Bounding an observable with 2-RDM conditions: 6 electrons in 5 orbitals of the molecule CC=C(N)O with its C1–C2–C3–O dihedral at 180°

The molecule C₃H₇NO (SMILES CC=C(N)O, with its heavy atoms numbered from the left), turned about its C2–C3 bond so that the dihedral C1–C2–C3–O is 180° (from 179°). Bond lengths in Å: C1–C2 1.50; C2–C3 1.33. We keep 6 electrons in 5 delocalized RHF/6-31G orbitals, named by their main parts, and freeze the other 34. Filled in the mean field: 1 = σ(C1–C2), 2 = sp(N) + π(C2–C3), 3 = sp(N) − π(C2–C3). Empty: 4 = π*(C2–C3), 5 = σ*(C1–C2).

H = Σ h_pq E_pq + ½ Σ (pq|rs)(E_pq E_rs − δ_qr E_ps), where E_pq = a_p†a_q + b_p†b_q, and a and b annihilate up and down electrons. Our bounds are for this finite model, defined by these rounded integrals, with h_pq = h_qp, (pq|rs) = (qp|rs) = (rs|pq) and all others zero. Repulsion integrals under 2 were replaced by their mean field. All energies are in millihartree.
h11 = −2577, h22 = −2108, h33 = −2038, h44 = −1759, h55 = −1604, h12 = 3, h13 = 2, h15 = 188, h23 = 59, h24 = −32, h34 = 96
(11|11) = 688, (11|22) = 239, (11|33) = 355, (11|44) = 361, (11|55) = 635, (22|22) = 502, (22|33) = 370, (22|44) = 359, (22|55) = 235, (33|33) = 397, (33|44) = 404, (33|55) = 352, (44|44) = 487, (44|55) = 362, (55|55) = 635
(12|12) = 3, (13|13) = 20, (14|14) = 17, (15|15) = 152, (23|23) = 123, (24|24) = 60, (25|25) = 2, (34|34) = 106, (35|35) = 14, (45|45) = 16
(11|12) = −3, (11|13) = −2, (11|15) = −11, (11|23) = −76, (11|24) = 27, (11|34) = −105, (22|15) = −27, (22|23) = 105, (22|24) = 16, (22|34) = 79, (33|15) = −70, (33|23) = −19, (33|24) = 10, (33|34) = −20, (44|15) = −78, (44|23) = −70, (44|24) = −48, (44|34) = 8, (55|12) = −2, (55|13) = −2, (55|15) = −6, (55|23) = −78, (55|24) = 26, (55|34) = −105
(12|13) = −8, (12|14) = 7, (12|25) = −2, (12|35) = 6, (12|45) = −6, (13|14) = −18, (13|25) = 6, (13|35) = −15, (13|45) = 16, (14|25) = −6, (14|35) = 14, (14|45) = −16, (15|23) = 29, (15|24) = −9, (15|34) = 38, (23|24) = 43, (23|34) = 51, (24|34) = −41, (25|35) = −6, (25|45) = 6, (35|45) = −14

We want two-sided bounds on A = n5, the number of electrons in σ*(C1–C2), in the lowest singlet. Which conditions matter for it? The variational 2-RDM (two-electron reduced density matrix) lower bound, or bootstrap, is a semidefinite program. Its unknowns are the one- and two-body moments (expectation values), and it minimizes ⟨H⟩ under conditions that the true state meets. The moments that it finds, the minimizer, need not be those of any state. They can be taken real, and averaged over spin rotations. We start with the sum rules ⟨N⟩ = 6, ⟨E_pq N⟩ = 6⟨E_pq⟩ and ⟨S²⟩ = 0, and with ⟨O†O⟩ ≥ 0 for every O that removes two electrons (the P condition), adds two (Q) or moves one (G). To bound A, we minimize ⟨A⟩ or ⟨−A⟩ instead, with the ceiling ⟨H⟩ ≤ −8332.46, which is just above the energy of CI in the configurations 22200, 22020, 21120, 02202, 20220, 12111, 22110, 11211, 02022, 21210, 02220 and 01122. We build several such CI states with the help of the exact eigenvector, and pick one with a small error. At each step we try further conditions, going on to larger ones, up to a limit, if none gains much. We shortlist them by their results, and from that list keep the cheapest that narrows the range at least two thirds as much as the best. Tables also give the gain in the energy bound.

For orbital 1, say, α1 = a1†a1, β1 = b1†b1, α1′ = 1 − α1, n1 = E11, m1 = 2 − n1, S1 is its spin, and z1, s1 and d1 project on zero, single and double occupation. A configuration lists the number of electrons in each orbital. We compare with a trial state, here the lowest singlet eigenvector, at −8332.648. Its main configurations, with their weights rounded down, are 22200 96.3%, 22020 1.8%, 21120 0.62%, 02202 0.61%, 20220 0.23%, 12111 0.17%. Numbers are computed in floating point unless they are called proved. Proved bounds are rounded outwards. Unproved energies and gains can be off by 1 in their last digit, as we round them so that they add up. Working uses the printed numbers, an expectation value given without working uses the unrounded moments, and a 0 may be a small number rounded.

The trial state has ⟨A⟩ = 0.01470. Adding λA to H, made Hermitian, would change its energy by λ⟨A⟩ − ½χλ² to second order, with χ = 0.0295 per hartree. So actual states with a small extra energy g can shift ⟨A⟩ by about √(2χg). P, Q and G bound the energy by −8333.938, which is g = 1.478 below the ceiling, and that suggests a range of ±0.00934. Diagonalizing H + λA for all λ shows that actual singlet states within that g shift it by −0.00785 and +0.01083 at most.

Step 1. The range is 0.00754 to 0.02652, a width of 0.01898. We always look at the end that is further from the trial state's value. Here that is the upper end, the minimizer of ⟨−A⟩. We show a few of the moments, rounded, in units of 10⁻⁵. We mostly pick ones that differ a lot from the trial state's, or that A or a test below depends on.
moment | meaning | trial state | minimizer
d5 | σ*(C1–C2) doubly occupied | 638 | 1274
m1 | holes in σ(C1–C2) | 1469 | 2636
n5 | electrons in σ*(C1–C2) | 1470 | 2652
m1n5 | holes in σ(C1–C2) times electrons in σ*(C1–C2) | 2722 | 5175
n4n5 | electrons in π*(C2–C3) times electrons in σ*(C1–C2) | 279 | 916
S1·S5 | spin correlation of σ(C1–C2) and σ*(C1–C2) | −53 | −72
E51² | a pair from σ(C1–C2) to σ*(C1–C2) | −15829 | −21911
Against the trial state, the minimizer changes the terms of H that move no electrons by +12.26. Among the others, it saves most on moving a pair from σ(C1–C2) to σ*(C1–C2) (−9.24).
With K = n4 + n5 electrons excited, ⟨K(K − 1)⟩/⟨K⟩ would be 1 for double excitations alone. It is 1.01 in the trial state and 1.18 in the minimizer, whose excitations come in larger bunches.

To find the numbered tests, we scan thousands of simple inequalities at the minimizer, and pick a few that it breaks, favouring short ones with a large estimated gain.

Erdahl's T2 condition is ⟨O†O + OO†⟩ ≥ 0 for any sum O of products of a creator followed by two annihilators. The three-body terms cancel.
(1) This tests the amplitude for moving two electrons from σ(C1–C2) and π*(C2–C3) to orbital 3 and σ*(C1–C2) with the T2 operators u = a4†a1a5, v = b3†a1b1 and w = b5†a1b4, writing (u,v) for ⟨u†v + vu†⟩.
(u,u) = ⟨α1α4′α5 + α1′α4α5′⟩ = ⟨α5 + α1′α4 − α1′α5 − α4α5⟩ = 1326 + 200 − 1318 − 204 = 4
(v,v) = ⟨α1β1β3′ + α1′β1′β3⟩ = ⟨β3′ + α1′β1′ − α1′β3′ − β1′β3′⟩ = 2446 + 1259 − 220 − 163 = 3322
(w,w) = ⟨α1β4β5′ + α1′β4′β5⟩ = ⟨β4 − α1′β4 + α1′β5 − β4β5⟩ = 3013 − 244 + 1270 − 204 = 3835
(u,v) = ⟨a5†b3†b1a4⟩ = −586
(u,w) = ⟨a5†b5†b4a4⟩ = 364
(v,w) = ⟨b1†b5†b4b3⟩ = −1
For O = 11u + 2v − w, (O,O) = 121(4) + 4(3322) + 3835 + 44(−586) − 22(364) − 4(−1) = −16181, which is impossible. The trial state gives 2743.

(2) The spin of σ*(C1–C2) can't pair fully with σ(C1–C2) and π*(C2–C3) at once. They have spin j ≤ 1, and its product with a spin ½ is at least −(j + 1)/2. So S5·(S1 + S4) ≥ −s5.
⟨s5 + S1·S5 + S4·S5⟩ = 104 + (−72) + (−76) = −44, which is impossible. The trial state gives 14.2.

(3) The spin of orbital 3 can couple to σ*(C1–C2) only while that holds one electron, and S3·S5 is −¾ in a singlet and ¼ in a triplet. So S3·S5 ≤ ¼ s5.
⟨¼ s5 − S3·S5⟩ = ¼(104) − 75 = −49, which is impossible. The trial state gives 11.6.

T1 is like T2, but for products of three annihilators. T2′ extends T2 by letting each of its two squares add its own single annihilators, on any of the same orbitals, to O. Three sets in braces give the orbitals for each of O's three factors. Doublet or quartet limits O to that spin. We can ask that a few orbitals have a positive reduced density matrix, with only the electron numbers and spins that the other orbitals can complete. Its higher moments are new unknowns, shared with any other condition on those orbitals. The Brillouin conditions are ⟨[H, E_pq]⟩ = 0, which holds in any eigenstate.
A condition's cost is its number of Lagrange multipliers: one for an equation or inequality, and r(r + 1)/2 for each spin block with r rows, which makes 1000 for P, Q and G.
To search for good orbitals for a type of condition, we estimate the gains of many choices for the end that we look at, solve with up to three of the most promising, and list the best for that end. Other candidates may just take the orbitals of a numbered test. In all we solve with 15 conditions, and list 10.
condition | cost | energy gain | least ⟨A⟩ | greatest ⟨A⟩ | width
(2) alone | 1 | 0.053 | 0.00761 | 0.02641 | 0.01880
(1) with any coefficients | 6 | 0.797 | 0.00880 | 0.02303 | 0.01423
Brillouin conditions | 10 | 0.000 | 0.00754 | 0.02652 | 0.01898
density matrix of {3,5} | 15 | 0.067 | 0.00762 | 0.02636 | 0.01874
(3) for every choice of orbitals | 20 | 0.095 | 0.00766 | 0.02625 | 0.01859
(2) for every choice of orbitals | 30 | 0.094 | 0.00767 | 0.02634 | 0.01867
quartet T1 | 55 | 0.000 | 0.00754 | 0.02652 | 0.01898
T2′ on {3,4}†{5}{1,5} | 108 | 0.413 | 0.00825 | 0.02470 | 0.01645
quartet T2 on {1,2,3,4,5}†{1,5}{4,5} | 120 | 0.896 | 0.00947 | 0.02174 | 0.01227
(1) for every choice of orbitals | 120 | 0.690 | 0.00822 | 0.02287 | 0.01465
The Brillouin conditions close 0% of the energy gap, and 0% of the range. We keep (1) with any coefficients.

Step 2. We look at the upper end, the minimizer of ⟨−A⟩.
moment | meaning | trial state | minimizer
m1 | holes in σ(C1–C2) | 1469 | 2050
n5 | electrons in σ*(C1–C2) | 1470 | 2303
z1 | σ(C1–C2) empty | 637 | 949
m1n5 | holes in σ(C1–C2) times electrons in σ*(C1–C2) | 2722 | 4012
E51² | a pair from σ(C1–C2) to σ*(C1–C2) | −15829 | −19007

(4) X = n5 − m1, the electrons in σ(C1–C2) and σ*(C1–C2) less 2, takes integer values, so X² ≥ X.
⟨X⟩ = ⟨n5 − m1⟩ = 2303 − 2050 = 253
⟨X²⟩ = ⟨m1 + n5 + 2 z1 + 2 d5 − 2 m1n5⟩ = 2050 + 2303 + 2(949) + 2(923) − 2(4012) = 73
⟨½X(X − 1)⟩ = ½(73) − ½(253) = −90, which is impossible. The trial state gives 22.

(5) W = 2 S1·S3 + S1·S5 vanishes unless σ(C1–C2) has an unpaired electron. If only orbital 3 has one too, W ≥ −3/2, and if only 5 has, W ≥ −¾. If both have, W is ¾ in the quartet and −¾ ± ½√3 in the doublets. So, rounding down, W ≥ −(13/8) s1.
⟨(13/8) s1 + 2 S1·S3 + S1·S5⟩ = (13/8)(152) + 2(−137) + (−59) = −86, which is impossible. The trial state gives 28.9.

Braces limit O to some orbitals. A triangle inequality says that the probabilities of an occupation pattern on three spin orbitals and of its opposite have a nonnegative sum.
We solve with 14 conditions, and list 9.
condition | cost | energy gain | least ⟨A⟩ | greatest ⟨A⟩ | width
Brillouin conditions | 10 | 0.001 | 0.00880 | 0.02302 | 0.01422
(4) for every choice of orbitals | 10 | 0.000 | 0.00880 | 0.02274 | 0.01394
density matrix of {1,5} | 15 | 0.002 | 0.00880 | 0.02274 | 0.01394
T1 on {1,4,5} | 37 | 0.026 | 0.00908 | 0.02264 | 0.01356
(5) for every choice of orbitals | 60 | 0.009 | 0.00881 | 0.02288 | 0.01407
density matrix of {1,4,5} | 91 | 0.111 | 0.00961 | 0.02148 | 0.01187
density matrix of {1,3,5} | 91 | 0.078 | 0.00935 | 0.02191 | 0.01256
T2 on {1,2,3,4}†{1}{4,5} | 172 | 0.077 | 0.00889 | 0.02125 | 0.01236
all triangle inequalities | 240 | 0.003 | 0.00880 | 0.02283 | 0.01403
We keep the density matrix of {1,4,5}.

Step 3. We look at the upper end, the minimizer of ⟨−A⟩.
moment | meaning | trial state | minimizer
m1 | holes in σ(C1–C2) | 1469 | 2109
n5 | electrons in σ*(C1–C2) | 1470 | 2148
m1n4 | holes in σ(C1–C2) times electrons in π*(C2–C3) | 301 | 567
m1n5 | holes in σ(C1–C2) times electrons in σ*(C1–C2) | 2722 | 3954
E51² | a pair from σ(C1–C2) to σ*(C1–C2) | −15829 | −18978

(6) This tests the amplitude for moving two electrons from σ(C1–C2) and π*(C2–C3) to orbital 3 and σ*(C1–C2) with the T1 operators u = a1b4a5, v = a3a5b5 and w = a2a5b5.
(u,u) = ⟨α1β4α5 + α1′β4′α5′⟩ = ⟨α1′ − α1′β4 − α1′α5 + β4α5⟩ = 1054 − 156 − 1009 + 192 = 81
(v,v) = ⟨α3α5β5 + α3′α5′β5′⟩ = ⟨α3′ − α3′α5 − α3′β5 + α5β5⟩ = 2415 − 97 − 133 + 949 = 3134
(w,w) = ⟨α2α5β5 + α2′α5′β5′⟩ = ⟨α2′ − α2′α5 − α2′β5 + α5β5⟩ = 583 − 51 − 41 + 949 = 1440
(u,v) = ⟨−a3†b5†b4a1⟩ = 541
(u,w) = ⟨−a2†b5†b4a1⟩ = −288
(v,w) = ⟨−a3†a2 + a3†a2α5 + a3†a2β5⟩ = −1114 + 51 + 55 = −1008
For O = 14u − 2v + w, (O,O) = 196(81) + 4(3134) + 1440 − 56(541) + 28(−288) − 4(−1008) = −4476, which is impossible. The trial state gives 2212.

The stability condition is ⟨[O†, [H, O]]⟩ ≥ 0 for every combination O of the E_pq, which keeps N and S and so can't lower the energy.
We solve with 18 conditions, and list 10. From a long list like this one we also drop some at random, but never the best of all for that end.
condition | cost | energy gain | least ⟨A⟩ | greatest ⟨A⟩ | width
(6) with any coefficients | 6 | 0.058 | 0.00994 | 0.02112 | 0.01118
Brillouin conditions | 10 | 0.000 | 0.00961 | 0.02148 | 0.01187
T1 on {5}{4,5}{1,2,3} | 51 | 0.081 | 0.01002 | 0.02093 | 0.01091
T2′ on {1,2} | 81 | 0.000 | 0.00961 | 0.02148 | 0.01187
T2′ on {1,5}†{5}{3,4} | 146 | 0.079 | 0.00995 | 0.02093 | 0.01098
quartet T2 on {1,4,5}†{1,4,5}{3,4,5} | 171 | 0.140 | 0.01038 | 0.02061 | 0.01023
T1 on {1,3,4,5} | 220 | 0.149 | 0.01043 | 0.02060 | 0.01017
stability condition | 325 | 0.000 | 0.00961 | 0.02148 | 0.01187
T2 on {1,5}†{1,5}{2,3,4} | 378 | 0.243 | 0.01084 | 0.01973 | 0.00889
T1 on {3,5}{1,2,3,4}{1,2,4,5} | 573 | 0.255 | 0.01088 | 0.01961 | 0.00873
We keep T2 on {1,5}†{1,5}{2,3,4}.

For comparison, we add whole conditions to P, Q and G in place of ours.
condition | cost | energy gap | width | width with the Brillouin conditions too
all of T1 | 875 | 0.073 | 0.00789 | 0.00789
all of T2′ | 10455 | 0.006 | 0.00678 | 0.00678

For the conditions that we kept, the Lagrange multipliers write A and −A as constants plus terms with nonnegative expectation values (sum-of-squares certificates, too long to print). Rounding them and the trial state, checking in exact arithmetic and rounding the result outwards proves 0.01083 ≤ ⟨A⟩ ≤ 0.01974.